Anisotropic three-photon Rabi model with a Stark term and a Kerr term: bounds on ⟨a†a⟩

A doublet (σz = ±1, σ₊ = σ₋† = |↑⟩⟨↓|) couples to an untruncated oscillator a. In units of a's quantum,
H = a†a + 0.5σz − 0.5σz a†a + 0.2a†²a² + 0.15(a³σ₊ + a†³σ₋) + 0.2(a†³σ₊ + a³σ₋).
Enclose ⟨a†a⟩ in the lowest of the states that H connects to |0,↑⟩ (no quanta).

Bounds are rounded outwards (lower ones down, upper ones up), and pivots are rounded down. Widths come from the printed numbers.

a³σ₋ annihilates |0,↑⟩, and a†³σ₋ and a†³σ₊ alternately generate |0,↑⟩, |3,↓⟩, |6,↑⟩, |9,↓⟩, |12,↑⟩, …. In this chain d(n) = ⟨n|H|n⟩ and β(n) = ⟨n−1|H|n⟩², counting sites from 0.
|6j,↑⟩: d(2j) = 6j + 0.5 − 0.5(6j) + 0.2(6j)(6j−1) = 7.2j² + 1.8j + 0.5, β(2j) = 0.04(6j)(6j−1)(6j−2).
|6j+3,↓⟩: d(2j+1) = (6j+3) − 0.5 + 0.5(6j+3) + 0.2(6j+3)(6j+2) = 7.2j² + 15j + 5.2, β(2j+1) = 0.0225(6j+3)(6j+2)(6j+1).
Thus d = 0.5, 5.2, 9.5, 27.4, 32.9, 64, 70.7, 115, … and β = 0, 0.135, 4.8, 11.34, 52.8, 61.425, 195.84, 179.55, ….

The lowest state is a trial state for H + εa†a, whose lowest level therefore obeys E(ε) ≤ E(0) + ε⟨a†a⟩. So E(0) is needed from above, and E(±ε) from below. The state ψ = (500, −44, 11, −1) has Σψ² = 252058 and Σdψ² = 125000 + 10067.2 + 1149.5 + 27.4 = 136244.1, and the links subtract 2(22000√0.135 + 484√4.8 + 11√11.34) ≥ 18361, so ⟨H⟩ ≤ (136244.1 − 18361)/252058 ≤ 0.4677. Its own value of a†a, (5808 + 726 + 9)/252058 ≈ 0.0260, is no bound.

For ε = 0.05, d(2j) = 7.2j² + 2.1j + 0.5 and d(2j+1) = 7.2j² + 15.3j + 5.35. For any weight q > 0, a link can lower the energy by at most qψ(n)² + (β/q)ψ(n−1)², by a completed square. So H ≥ diag R, with R(n) = d(n) − q(n) − β(n+1)/q(n+1) and q(0) = 0. The weights q(2j) = 0.2(6j)(6j−1) and q(2j+1) = 0.2(6j+3)(6j+2) give
R(2j) = 7.2j² + 2.1j + 0.5 − 0.2(6j)(6j−1) − 0.1125(6j+1) = 2.625j + 0.3875,
R(2j+1) = 7.2j² + 15.3j + 5.35 − 0.2(6j+3)(6j+2) − 0.2(6j+4) = 8.1j + 3.35.
Beyond site 3, R(n) ≥ R(4) = 5.6375 ≥ x = 0.4688, so there the pivots of H − x, eliminated inwards by p(n) = d(n) − x − β(n+1)/p(n+1), are at least q(n). From q(4) = 26.4, rounding down:
p(3): 27.3812 − 52.8/26.4 → 25.3812
p(2): 9.3312 − 11.34/25.3812 → 8.8844
p(1): 4.8812 − 4.8/8.8844 → 4.3409
p(0): 0.0312 − 0.135/4.3409 → 0.0001
All are positive, so E(0.05) ≥ 0.4688.

For ε = −0.05, d(2j) = 7.2j² + 1.5j + 0.5 and d(2j+1) = 7.2j² + 14.7j + 5.05. The same q gives R(2j) = 2.025j + 0.3875 and R(2j+1) = 7.5j + 3.05. Beyond site 3, R(n) ≥ R(4) = 4.4375 ≥ x = 0.4661, and from q(4) = 26.4:
p(3): 26.4839 − 52.8/26.4 → 24.4839
p(2): 8.7339 − 11.34/24.4839 → 8.2707
p(1): 4.5839 − 4.8/8.2707 → 4.0035
p(0): 0.0339 − 0.135/4.0035 → 0.0001
So E(−0.05) ≥ 0.4661.

Hence ⟨a†a⟩ ≥ (0.4688 − 0.4677)/0.05 = 0.022 and ⟨a†a⟩ ≤ (0.4677 − 0.4661)/0.05 = 0.032. With more digits in the energies, and ⟨a†a⟩ ≈ 0.0262 as the scale:
last site kept | ε | lower | upper | width/⟨a†a⟩
1 | ±0.1 | −0.04 | 0.09 | 5.0
1 | ±0.01 | −0.56 | 0.61 | 45
1 | ±0.001 | −5.8 | 5.8 | 443
3 | ±0.1 | 0.0238 | 0.0289 | 0.19
3 | ±0.01 | 0.0242 | 0.0281 | 0.15
3 | ±0.001 | 0.009 | 0.044 | 1.3
6 | ±0.1 | 0.0240 | 0.0288 | 0.18
6 | ±0.01 | 0.02592 | 0.02640 | 0.018
6 | ±0.001 | 0.026132 | 0.026181 | 0.0019

The curvature −E″(0) ≈ 0.046 adds about 0.046|ε| to the width at small ε, while errors in the energies are divided by |ε|. From the row with last site 6 and ε = ±0.001, 0.026132 ≤ ⟨a†a⟩ ≤ 0.026181.